Where Temple's bound loses for ¹Σ⁺, ³Σ⁺ and ³Π in BHe⁵⁺ at R = 1.25 bohr

Two electrons move in the continuum around fixed nuclei: B and He are a distance R apart, where R = 1.25. In atomic units Ĥ = h₁ + h₂ + 1/r₁₂, with h = −∇²/2 − 5/r_B − 2/r_He. Energies omit the nuclear repulsion, 10/1.25 = 8. The point group is C∞v, of whose rotations about the z axis only multiples of 45° are used to sort the states. In each of the sectors ¹Σ⁺ (totally symmetric), ³Σ⁺ and ³Π (transforming like x), the levels are E₀ ≤ E₁ ≤ …, with each multiplet counted once. How is a trial function's residual spread over kinetic energy, and what does weighting it gain?

Bounds are rounded outwards (lower ones and ρ down, upper ones up), and gaps and percentages come from the printed numbers. Gaps, w and w·m are rounded up, and shares of ‖r‖² down.

Certified lower bounds on the levels of h include −14.113 (1σ), −6.115 (2σ), −4.575 (1π), −4.196 (3σ), −3.482 (4σ), −2.750 (2π) and −2.234 (3π). Their sums bound the levels of Ĥ, as the repulsion is positive. Bazley's projection, 1/r₁₂ ≥ (Q r₁₂ Q)⁻¹ with Q spanned by the pairs of 44 orbitals, restores part of it:

sector | some low configurations without repulsion | Bazley's E₀ ≥ | Bazley's E₁ ≥
¹Σ⁺ | (1σ)² −28.226, 1σ 2σ −20.228, 1σ 3σ −18.309 | −25.470 | −19.211
³Σ⁺ | 1σ 2σ −20.228, 1σ 3σ −18.309, 1σ 4σ −17.595 | −19.295 | −17.326
³Π | 1σ 1π −18.688, 1σ 2π −16.863, 1σ 3π −16.347 | −17.600 | −16.192

For a normalized ψ of K symmetrized correlated Gaussians, λ = ⟨Ĥ⟩ is an upper bound and r = (Ĥ − λ)ψ is the residual. If λ < ρ ≤ E₁, then (Ĥ − E₀)(Ĥ − ρ) ≥ 0, which gives Temple's E₀ ≥ λ − ‖r‖²/(ρ − λ). Even with half its kinetic energy, h is certified to stay above −29. So with T the electrons' kinetic energy and any s > 0, Ĥ + c ≥ (T + s)/2 for c = 58 + s/2. Dividing the product by Ĥ + c discounts the residual's short wavelengths, and gives the weighted bound E₀ ≥ λ − μ(ρ + c)/(ρ − λ) for a certified μ ≥ 2⟨r|(T + s)⁻¹|r⟩. Both norms are rounded up far enough to cover the rounding of λ.

Both norms come from m(t) = ⟨r|exp(−tT)|r⟩, in which kinetic energies above about 1/t are damped: ‖r‖² = m(0), and μ must be at least 2∫exp(−st)m(t)dt over t > 0. That integrand is convex, so trapezoids overestimate it, and any μ ≥ Σ w·m will do. The weight w is exp(−st) times the lengths of the intervals beside t, with 2/s for the unbounded one. Each sector's first table has m for several bases, and that sum for the largest, all rounded up. Its second compares some smaller bases' gaps with their error, estimated by the height δ of their λ above the best one.

¹Σ⁺ has ρ = −19.211, s = 20 and c = 68:

t | m, K = 8 | m, K = 32 | m, K = 128 | w | w·m
0 | 98.0 | 17.4 | 2.85 | 5.00×10⁻⁸ | 1.43×10⁻⁷
5×10⁻⁸ | not computed | not computed | 0.571 | 2.00×10⁻⁷ | 1.15×10⁻⁷
2×10⁻⁷ | not computed | not computed | 0.119 | 9.50×10⁻⁷ | 1.14×10⁻⁷
1×10⁻⁶ | not computed | 5.95 | 0.0196 | 4.80×10⁻⁶ | 9.41×10⁻⁸
5×10⁻⁶ | not computed | 1.87 | 0.00563 | 1.90×10⁻⁵ | 1.07×10⁻⁷
2×10⁻⁵ | 44.5 | 0.666 | 0.00222 | 9.50×10⁻⁵ | 2.11×10⁻⁷
0.0001 | 15.4 | 0.179 | 0.000725 | 0.000480 | 3.48×10⁻⁷
0.0005 | 3.29 | 0.0392 | 0.000219 | 0.00189 | 4.14×10⁻⁷
0.002 | 0.896 | 0.0108 | 6.80×10⁻⁵ | 0.00913 | 6.21×10⁻⁷
0.01 | 0.154 | 0.00223 | 9.87×10⁻⁶ | 0.0393 | 3.88×10⁻⁷
0.05 | 0.0322 | 0.000301 | 6.89×10⁻⁷ | 0.0516 | 3.56×10⁻⁸

The sum is at most 2.60×10⁻⁶. With μ = 2.60×10⁻⁶ and λ = −25.2512795 the gap is 2.60×10⁻⁶·48.789/6.0402795 ≤ 0.0000211, against Temple's 2.85/6.0402795 ≤ 0.472. So E₀ ∈ [−25.2513006, −25.2512795].

K | λ | δ | ‖r‖² | μ | Temple gap/δ | weighted gap/δ
2 | −24.718 | 0.533 | 299 | 1.10 | 102 | 18
4 | −25.113 | 0.138 | 207 | 0.296 | 254 | 18
8 | −25.234 | 0.0173 | 98.0 | 0.0358 | 941 | 17
16 | −25.2486 | 0.00268 | 45.9 | 0.00620 | 2837 | 19
32 | −25.25107 | 0.000210 | 17.4 | 0.000507 | 13718 | 20

³Σ⁺ has ρ = −17.326, s = 20 and c = 68:

t | m, K = 16 | m, K = 64 | m, K = 256 | w | w·m
0 | 46.8 | 6.96 | 2.07 | 2.00×10⁻⁷ | 4.14×10⁻⁷
2×10⁻⁷ | not computed | not computed | 0.164 | 1.00×10⁻⁶ | 1.64×10⁻⁷
1×10⁻⁶ | not computed | not computed | 0.0280 | 4.80×10⁻⁶ | 1.35×10⁻⁷
5×10⁻⁶ | not computed | 0.716 | 0.00748 | 1.90×10⁻⁵ | 1.43×10⁻⁷
2×10⁻⁵ | 17.5 | 0.304 | 0.00307 | 9.50×10⁻⁵ | 2.92×10⁻⁷
0.0001 | 6.24 | 0.0747 | 0.00105 | 0.000480 | 5.04×10⁻⁷
0.0005 | 2.38 | 0.0195 | 0.000349 | 0.00189 | 6.60×10⁻⁷
0.002 | 0.766 | 0.00591 | 0.000128 | 0.00913 | 1.17×10⁻⁶
0.01 | 0.162 | 0.00139 | 2.91×10⁻⁵ | 0.0393 | 1.15×10⁻⁶
0.05 | 0.0229 | 0.000218 | 3.49×10⁻⁶ | 0.0516 | 1.81×10⁻⁷

The sum is at most 4.82×10⁻⁶. With μ = 4.82×10⁻⁶ and λ = −19.282980 the gap is 4.82×10⁻⁶·50.674/1.956980 ≤ 0.000125, against Temple's 2.07/1.956980 ≤ 1.06. So E₀ ∈ [−19.283105, −19.282980].

K | λ | δ | ‖r‖² | μ | Temple gap/δ | weighted gap/δ
2 | −18.641 | 0.642 | 189 | 0.937 | 224 | 56
4 | −19.078 | 0.205 | 135 | 0.279 | 376 | 39
8 | −19.204 | 0.0790 | 69.6 | 0.102 | 469 | 35
16 | −19.269 | 0.0140 | 46.8 | 0.0247 | 1720 | 46
32 | −19.2812 | 0.00178 | 20.0 | 0.00369 | 5747 | 54

³Π has ρ = −16.192, s = 20 and c = 68 (its Gaussians also reach ³Φ, which Bazley's bound puts above −15.303):

t | m, K = 16 | m, K = 64 | m, K = 256 | w | w·m
0 | 29.3 | 8.91 | 2.80 | 2.00×10⁻⁷ | 5.60×10⁻⁷
2×10⁻⁷ | not computed | not computed | 0.444 | 1.00×10⁻⁶ | 4.44×10⁻⁷
1×10⁻⁶ | not computed | 2.60 | 0.0700 | 4.80×10⁻⁶ | 3.36×10⁻⁷
5×10⁻⁶ | not computed | 0.612 | 0.0162 | 1.90×10⁻⁵ | 3.08×10⁻⁷
2×10⁻⁵ | 6.23 | 0.183 | 0.00645 | 9.50×10⁻⁵ | 6.13×10⁻⁷
0.0001 | 1.95 | 0.0517 | 0.00214 | 0.000480 | 1.03×10⁻⁶
0.0005 | 0.623 | 0.0145 | 0.000655 | 0.00189 | 1.24×10⁻⁶
0.002 | 0.204 | 0.00492 | 0.000235 | 0.00913 | 2.15×10⁻⁶
0.01 | 0.0639 | 0.00115 | 6.33×10⁻⁵ | 0.0393 | 2.49×10⁻⁶
0.05 | 0.0161 | 0.000177 | 1.09×10⁻⁵ | 0.0516 | 5.63×10⁻⁷

The sum is at most 9.74×10⁻⁶. With μ = 9.74×10⁻⁶ and λ = −17.582439 the gap is 9.74×10⁻⁶·51.808/1.390439 ≤ 0.000363, against Temple's 2.80/1.390439 ≤ 2.02. So E₀ ∈ [−17.582802, −17.582439].

K | λ | δ | ‖r‖² | μ | Temple gap/δ | weighted gap/δ
2 | −17.055 | 0.527 | 176 | 0.796 | 387 | 91
4 | −17.439 | 0.143 | 127 | 0.228 | 712 | 66
8 | −17.548 | 0.0344 | 65.6 | 0.0532 | 1406 | 59

At most 2.72 m(t) of ‖r‖² can lie at kinetic energies T < 1/t, so the rest lies higher. That share is shown for the largest basis, using a lower bound on its ‖r‖². The table also gives the factors by which the error and the two norms fall as K grows, and the enclosure's width relative to the ionization energy (the ion's ground energy, from a separate trial function, less this level's upper bound: −14.107 + 25.251 = 11.144 for ¹Σ⁺, −14.107 + 19.282 = 5.175 for ³Σ⁺, −14.107 + 17.582 = 3.475 for ³Π).

sector | share of ‖r‖² | K | δ falls by | μ by | ‖r‖² by | width | seconds for the largest basis
¹Σ⁺ | 1 − 2.72·0.119/2.84 ≥ 88% at T > 5000000 | 8 → 32 | 82 | 71 | 5.6 | 0.00019% | 11
³Σ⁺ | 1 − 2.72·0.164/2.06 ≥ 78% at T > 5000000 | 8 → 32 | 44 | 28 | 3.5 | 0.0024% | 39
³Π | 1 − 2.72·0.0700/2.79 ≥ 93% at T > 1000000 | 2 → 8 | 15 | 15 | 2.7 | 0.010% | 66